Four protons in the 0h9/2 shell with a Gaussian force: bounds on the lowest I = 4 level

Four protons occupy one j = 9/2 orbit, a finite basis of 10 states, as in the simplest model of ²¹²Rn on a ²⁰⁸Pb core. In MeV,
H = −2 n₀ − 1.48 n₂ − 0.89 n₄ − 0.51 n₆ − 0.28 n₈,
where n_J counts the pairs of angular momentum J = 0, 2, …, 8. The pair energies come, scaled and rounded, from an attraction ∝ exp(−r²/μ²) that acts only in even partial waves, with μ = 1.5 in units of the oscillator length. Bound E, the lowest of the three levels with total spin I = 4.

Bounds are rounded outwards (lower ones down, upper ones up), and the certificate's collected terms down. Gaps and percentages come from the printed numbers.

⟨H⟩ depends only on the mean n_J ≥ 0, so minimizing it under any conditions that every state obeys bounds E from below. There are 4·3/2 = 6 pairs, so E ≥ 6·(−2) = −12. Written as a sum over pairs, I² fixes X = 6 n₂ + 20 n₄ + 42 n₆ + 72 n₈ at I(I + 1) + 4·2·j(j + 1) = 20 + 198 = 218. These sum rules give −6.80, at n₀ = 107/36 and n₈ = 109/36.

The square of the rank-k multipole operator (k = 2, …, 9) can't be negative. Recoupled into pairs, it is G_k = 4 + 2 Σ R_k(J) n_J ≥ 0, with R_k(J) = −10{9/2 9/2 J; 9/2 9/2 k} (a 6j symbol). With v particles unpaired (the seniority), the quasi-spin Casimir gives n₀ = (4 − v)(8 − v)/20. The levels divide into 1 with v = 2 and 2 with v = 4, so n₀ ≤ 3/5.

Of these 9 inequalities the minimum violates five. Each step imposes the violated one that raises the bound most. Only the closest runners-up are named, and bounds come from the unrounded minima.
1. G₃ = 4 − (858 n₀ + 299 n₂ − 347 n₄ − 160 n₆ + 420 n₈)/429 is −4.91 there. Imposing G₃ ≥ 0 gives E ≥ −5.57, at n₀ ≈ 1.568, n₄ ≈ 1.944 and n₈ ≈ 2.488. In its place, G₉ (which was −1.9) would give −5.81, n₀ ≤ 3/5 would give −5.82 and G₅ (which was −3.4) would give −6.28.
2. Imposing n₀ ≤ 3/5 gives E ≥ −5.45, at n₀ = 3/5, n₂ ≈ 1.70, n₄ ≈ 1.12 and n₈ ≈ 2.57. In its place, G₅ (which was −0.24) would give −5.56 and G₇ (which was −0.24) would give −5.56.
Now all 9 hold. For a certificate, subtract the conditions with rounded multipliers, collect terms, and give all 6 pairs the lowest coefficient:
H ≥ H − 0.214 G₃ − 0.126 (3/5 − n₀) − 0.0191 (X − 218)
≥ 3.232 − 1.446 n₀ − 1.446 n₂ − 1.446 n₄ − 1.393 n₆ − 1.446 n₈
≥ 3.232 − 6·1.446 ≥ −5.45.
Leaving out one group at a time, the linear program falls to −5.82 without the odd-rank G_k and to −5.56 without seniority, and can spare the even-rank G_k.

Trial states in this sector bound E from above. The one of seniority 2, with n_J ≈ 0.60, 0.68, 1.04, 2.40, 1.28, gives E ≤ −4.71. The best I = 4 vector in 13 determinants (5 ms), with n_J ≈ 0, 2.06, 1.00, 0.87, 2.07, gives E ≤ −4.96. (A state of greatest G₂ does as well, to two decimals.) The best vector's excess of 0.49 MeV over −5.45 comes from the certificate's terms (multiplier times value in the unrounded state), led by 0.214·1.67 for G₃ (73%), 0.126·0.600 for (3/5 − n₀) (15%) and 0.053·0.867 for n₆ (9%). The other 3% is rounding.

For O of the form a†a†a† (T1) or a†a†a (T2), the three-body terms of O†O + OO† ≥ 0 cancel, which leaves 22 matrix conditions on the n_J, of size ≤ 5. Step 2 violates seven, above all T2 at rank 3/2. That one implies −60 n₀ + 5 n₂ + 114 n₄ + 209 n₆ − 100 n₈ ≥ 0, where step 2 has −157, and this cut alone gives −5.39. With all 22, a minimum (uncertified) has n_J ≈ 0.60, 1.49, 0.93, 0.80, 2.18.
conditions | E ≥ | gap | time
sum rules | −6.80 | 164% | <1 ms
linear program | −5.45 | 44% | <1 ms
+ T1 | −5.42 | 41% | 20 ms
+ T2 | −5.26 | 27% | 20 ms
Gaps to the upper bound are shares of the 1.12 MeV of binding below −3.84, the mean energy of all states. So −5.26 ≤ E ≤ −4.96 MeV, with the lower bound from the T2 row, whose own certificate isn't printed.

Nearby spins have these numbers of levels, two lower bounds and upper bound.
I | levels | linear program | + T1, T2 | E ≤
0 | 2 | −5.95 | −5.89 | −5.88
2 | 2 | −5.71 | −5.49 | −5.38
3 | 1 | −5.52 | −5.21 | −4.11
4 | 3 | −5.45 | −5.26 | −4.96
5 | 1 | −5.18 | −4.91 | −4.27
6 | 3 | −5.03 | −4.83 | −4.54
7 | 1 | −4.68 | −4.41 | −4.10
8 | 2 | −4.45 | −4.24 | −4.14
The ground state lies at or below −5.88. Run on all 11 possible spins, listed or not, the linear program proves that it has I = 0, the least bound among the rest being −5.71 at I = 2.